Weighted Anderson clusters for a spin-½ Heisenberg strip with three sites, one triangle and three squares per cell

Each cell n ∈ ℤ has spins aₙ, bₙ and cₙ of length ½ (ħ = 1), and

H = Σₙ [aₙ·bₙ + aₙ·cₙ + aₙ·aₙ₊₁ + bₙ·cₙ + cₙ·bₙ₊₁ + cₙ·aₙ₊₂].

Bound the ground-state energy per cell, e, by sharing each coupling among its copies in a finite cluster, equally and then optimally.

Gaps come from the printed, rounded bounds.

If the translates of K add up to H, then e is at least K's lowest level. All bounds are verified and rounded outwards. On the consecutive sites c₁, a₂, b₂, c₂, a₃ (written c₁…a₃), equal shares give

K = a₂·b₂ + a₂·c₂ + a₂·a₃ + b₂·c₂ + c₁·b₂ + c₁·a₃.

The sectors of K begin at −2.089 for total spin ½ (5 multiplets), −0.809 for 3/2 (4) and 1.5 for 5/2 (1). The lowest is a root of 4λ³ + 10λ² + 2λ − 3. So e ≥ −2.089.

On a₁…a₃, equal shares give

K = (1/2) (a₁·b₁ + a₂·b₂ + a₁·c₁ + a₂·c₂ + a₁·a₂ + a₂·a₃ + b₁·c₁ + b₂·c₂) + c₁·b₂ + c₁·a₃.

The sectors of K begin at −1.952 for total spin ½ (14 multiplets), −1.696 for 3/2 (14), −0.570 for 5/2 (6) and 1.5 for 7/2 (1). So e ≥ −1.952.

The lowest multiplet has ⟨a₁·b₁⟩ = −0.70 and ⟨a₂·b₂⟩ = −0.42; ⟨a₁·c₁⟩ = −0.09 and ⟨a₂·c₂⟩ = −0.17; ⟨a₁·a₂⟩ = −0.20 and ⟨a₂·a₃⟩ = −0.47; ⟨b₁·c₁⟩ = 0.10 and ⟨b₂·c₂⟩ = 0.02. To first order, moving part of a positive coupling to a copy with a higher mean raises the level. Optimizing and rounding gives

K = 0.34 a₁·b₁ + 0.66 a₂·b₂ + 0.54 a₁·c₁ + 0.46 a₂·c₂ + 0.54 a₁·a₂ + 0.46 a₂·a₃ + 0.56 b₁·c₁ + 0.44 b₂·c₂ + c₁·b₂ + c₁·a₃.

The sectors of K begin at −1.9025 for total spin ½, −1.814 for 3/2, −0.636 for 5/2 and 1.5 for 7/2. So e ≥ −1.903. This cluster's −1.900 in the table below uses the shares before rounding.

Matrix-product states of bond dimension χ give e ≤ −1.364 (χ = 2), −1.627 (χ = 4), −1.655 (χ = 8), −1.661 (χ = 16), −1.662 (χ = 32) and −1.663 (χ = 48). For 13 of the 25 clusters tried, picked by their results, the table has the lower bound with equal shares, that level's total spin, and the bound with optimized shares. A gap is the distance to −1.663 as a fraction of |e| ≈ 1.663.

cluster | spins | states | equal shares | total spin | gap | optimized | gap | time
c₁…a₃ | 5 | 32 | −2.089 | ½ | 26% | −2.089 | 26% | 0.02 s
c₁…b₃ | 6 | 64 | −2.064 | 0 | 24% | −2.063 | 24% | 0.02 s
a₁…a₃ | 7 | 128 | −1.952 | ½ | 17% | −1.900 | 14% | 0.04 s
c₁…a₄ | 8 | 256 | −1.929 | 0 | 16% | −1.766 | 6.2% | 0.1 s
c₁…b₄ | 9 | 512 | −1.842 | ½ | 11% | −1.765 | 6.1% | 0.2 s
a₁…a₄ | 10 | 1024 | −1.872 | 0 | 13% | −1.756 | 5.6% | 0.5 s
a₁…b₄ | 11 | 2048 | −1.820 | ½ | 9.4% | −1.755 | 5.5% | 0.6 s
b₁…c₄ | 11 | 2048 | −1.919 | ½ | 15% | −1.759 | 5.8% | 0.6 s
c₁…a₅ | 11 | 2048 | −1.802 | ½ | 8.4% | −1.736 | 4.4% | 0.5 s
c₁…b₅ | 12 | 4096 | −1.799 | 0 | 8.2% | −1.736 | 4.4% | 2 s
a₁…a₅ | 13 | 8192 | −1.794 | ½ | 7.9% | −1.716 | 3.2% | 2 s
c₁…a₆ | 14 | 16384 | −1.790 | 0 | 7.6% | −1.700 | 2.2% | 6 s
a₁…b₅ | 14 | 16384 | −1.770 | 0 | 6.4% | −1.715 | 3.1% | 6 s

So −1.700 ≤ e ≤ −1.663. The lower bound comes from the row c₁…a₆, by a separate certificate that is not printed. Optimized, c₁…a₄ already beats the −1.770 of 14 spins with equal shares.

On c₁…a₆, the rounded shares below, listed from left to right, prove e ≥ −1.701. This cluster's −1.700 in the table above uses the shares before rounding. At the optimum, some state of the lowest level gives all copies of a term one mean. The means are uncertified.

term | copies' means at equal shares | new shares | common mean at the optimum | trial state
aₙ·bₙ | −0.36, −0.29, −0.28, −0.14 | 0.04, 0.29, 0.41, 0.26 | −0.289 | −0.296
aₙ·cₙ | −0.28, −0.17, −0.31, 0.12 | 0.14, 0.3, 0.37, 0.19 | −0.235 | −0.226
aₙ·aₙ₊₁ | −0.44, −0.24, −0.42, −0.37 | 0.15, 0.35, 0.35, 0.15 | −0.340 | −0.324
bₙ·cₙ | 0.05, −0.001, 0.05, −0.67 | 0.17, 0.34, 0.33, 0.16 | 0.009 | 0.022
cₙ·bₙ₊₁ | −0.60, −0.60, −0.61, −0.24 | 0.06, 0.3, 0.36, 0.28 | −0.587 | −0.592
cₙ·aₙ₊₂ | −0.32, −0.21, −0.29, −0.54 | 0.2, 0.38, 0.3, 0.12 | −0.258 | −0.247

Periodic rings have the uncertified energies per cell −1.4653 for 3 cells (above [−1.700, −1.663]), −1.7240 for 4 (below) and −1.5933 for 5 (above).

With coupling J on cₙ·aₙ₊₂, the cluster a₁…a₃ has these rounded best shares. The upper bounds use χ ≤ 16.

J | equal-share bound | shares of aₙ·bₙ | aₙ·cₙ | aₙ·aₙ₊₁ | bₙ·cₙ | e ≥ | e ≤
0.25 | −1.740 | 0.2, 0.8 | 0.4, 0.6 | 0.5, 0.5 | 0.25, 0.75 | −1.658 | −1.528
0.5 | −1.781 | 0.3, 0.7 | 0.5, 0.5 | 0.5, 0.5 | 0.4, 0.6 | −1.715 | −1.561
1.5 | −2.218 | 0.32, 0.68 | 0.58, 0.42 | 0.56, 0.44 | 0.66, 0.34 | −2.173 | −1.808
2 | −2.537 | 0.25, 0.75 | 0.6, 0.4 | 0.55, 0.45 | 0.7, 0.3 | −2.496 | −2.009